Freezing one spin at a time: a lower bound for a C₁₂H₁₀ hydrocarbon with one square and one pentagon in the Hubbard model

The molecule is C₁₂H₁₀, with the SMILES C=CC(=C)C=C1C=C2C=CC2=C1. Its 12 carbons, numbered in that order, have one π orbital each, and the 13 bonds are 1–2–3–4, 5–6–…–12, 3–5, 6–12 and 8–11. The Hamiltonian is H = −t Σ hᵢⱼ + U Σ nᵢ↑nᵢ↓, where hᵢⱼ = Σσ (c†ᵢσ cⱼσ + h.c.) hops along a bond. Here t = 1 and U = 4, so energies are in units of t.

We bound E₀, the lowest energy of this finite lattice model with 12 π electrons, from below using only 12×12 matrices.

Bounds are rounded outwards (lower ones down, upper ones up), unless marked “about”. Gaps and percentages come from the printed numbers.

The Hückel levels are −2.432, −1.943, −1.410, −0.802, −0.737, −0.264, 0.294, 0.555, 0.769, 1.634, 2.088 and 2.247, so 12 free electrons close a shell below a gap of 0.558. Minimizing the one-body part and the interaction separately gives about −15.18. From above, the best determinant found, which breaks spin symmetry with |n↑ − n↓| up to 0.89, gives −5.538 and a Lanczos vector of spin 0 over 853,776 determinants gives E₀ ≤ −6.994, a correlation energy of 1.456.

Every multiplet has a state with six electrons of each spin. Write H = H↑ + H↓, where H↑ has the up spins' one-body terms and half of the interaction. The down electrons don't move in H↑ (a Falicov–Kimball model), so its minimum is found by freezing them on six atoms, raising those by 2, and filling the lowest six levels. H↓ has the same minimum. There are 924 patterns, in 508 symmetry classes, and all were bounded in interval arithmetic in 0.04 s. These are the lowest eight and the highest two. A bond is cut if just one of its ends holds a frozen electron.

frozen on | equivalent patterns | bonds cut | moving electrons there | energy ≥
{2, 4, 5, 7, 9, 11} | 2 | 12 | 1.05 | −3.9831
{1, 3, 6, 7, 9, 11} | 2 | 12 | 1.03 | −3.9417
{2, 4, 5, 7, 9, 12} | 2 | 11 | 1.10 | −3.9196
{1, 3, 6, 8, 9, 11} | 2 | 11 | 1.09 | −3.8762
{1, 4, 5, 7, 9, 11} | 2 | 11 | 1.09 | −3.8552
{1, 3, 5, 7, 9, 11} | 2 | 11 | 1.08 | −3.8467
{2, 4, 6, 7, 9, 11} | 2 | 11 | 1.08 | −3.8155
{2, 3, 6, 7, 9, 11} | 2 | 11 | 1.08 | −3.8129
{1, 2, 4, 5, 9, 10} | 1 | 6 | 1.94 | −2.7072
{1, 2, 3, 4, 9, 10} | 1 | 3 | 1.43 | −2.6031

With {2, 4, 5, 7, 9, 11} frozen, the filled levels are −1.758, −1.198, −0.917, −0.263, −0.238 and 0.392, and the next is 2.056. No pattern cuts more than its 12 bonds. Before rounding, the filled levels add up to the table's first energy, so E₀ ≥ 2×(−3.9831) = −7.9662. That closes 88% of the distance from −15.18 to the upper bound and leaves 67% of the correlation energy.

Nothing yet makes the frozen and the moving electrons share one density, as the two spins do at Sᶻ = 0 in any multiplet. Adding Σ wᵢ(nᵢ↑ − nᵢ↓) to H↑ and subtracting it from H↓ leaves H unchanged, and keeps the halves mirror images. A moving electron now pays wᵢ and a frozen one −wᵢ. The table gives mean densities per spin and atom for the pattern above, each rounded on its own, and tuned values of w, with w₁ = 0.

equivalent atoms | frozen | moving | trial state | w
1 | 0 | 0.88 | 0.50 | 0
2 | 1 | 0.19 | 0.50 | 0
3 | 0 | 0.77 | 0.50 | 0
4 | 1 | 0.10 | 0.50 | 0.01
5 | 1 | 0.18 | 0.50 | 0
6 | 0 | 0.79 | 0.50 | 0.02
7, 12 | 1/2 | 0.53 | 0.50 | 0.13
8, 11 | 1/2 | 0.52 | 0.50 | 0.14
9, 10 | 1/2 | 0.50 | 0.50 | 0.05

lowest patterns now | bonds cut | filled levels' sum ≥ | Σw over the pattern | energy ≥
{2, 4, 5, 7, 9, 11} | 12 | −3.6339 | 0.33 | −3.9639
{1, 3, 6, 7, 9, 11} | 12 | −3.6193 | 0.34 | −3.9593
{1, 3, 7, 8, 10, 12} | 11 | −3.4871 | 0.45 | −3.9371
{1, 3, 6, 8, 9, 11} | 11 | −3.5562 | 0.35 | −3.9062
{2, 4, 5, 7, 9, 12} | 11 | −3.5676 | 0.32 | −3.8876
{2, 5, 7, 8, 10, 12} | 11 | −3.4142 | 0.45 | −3.8642

So E₀ ≥ 2×(−3.9639) = −7.9278, and the gap shrinks by 4%, to 64% of the correlation energy. For other U and electron numbers N the same steps give:

U | N | a lowest pattern at w = 0 | bonds cut | E₀ ≥ | with tuned w | E₀ ≤ (determinant)
−4 | 12 | {1, 3, 6, 7, 9, 11} | 12 | −31.967 | −31.925 | −29.567
0.5 | 12 | {2, 4, 5, 7, 9, 12} | 11 | −13.783 | −13.779 | −13.674
2 | 12 | {2, 4, 5, 7, 9, 11} | 12 | −10.631 | −10.593 | −9.266
8 | 12 | {2, 4, 5, 7, 9, 11} | 12 | −5.107 | −5.099 | −2.938
16 | 12 | {2, 4, 5, 7, 9, 11} | 12 | −2.854 | −2.853 | −1.492
4 | 10 | {2, 4, 5, 9, 10} | 7 | −10.460 | −9.741 | −7.418
4 | 14 | {1, 2, 3, 6, 7, 8, 10} | 8 | −2.229 | −1.802 | 0.451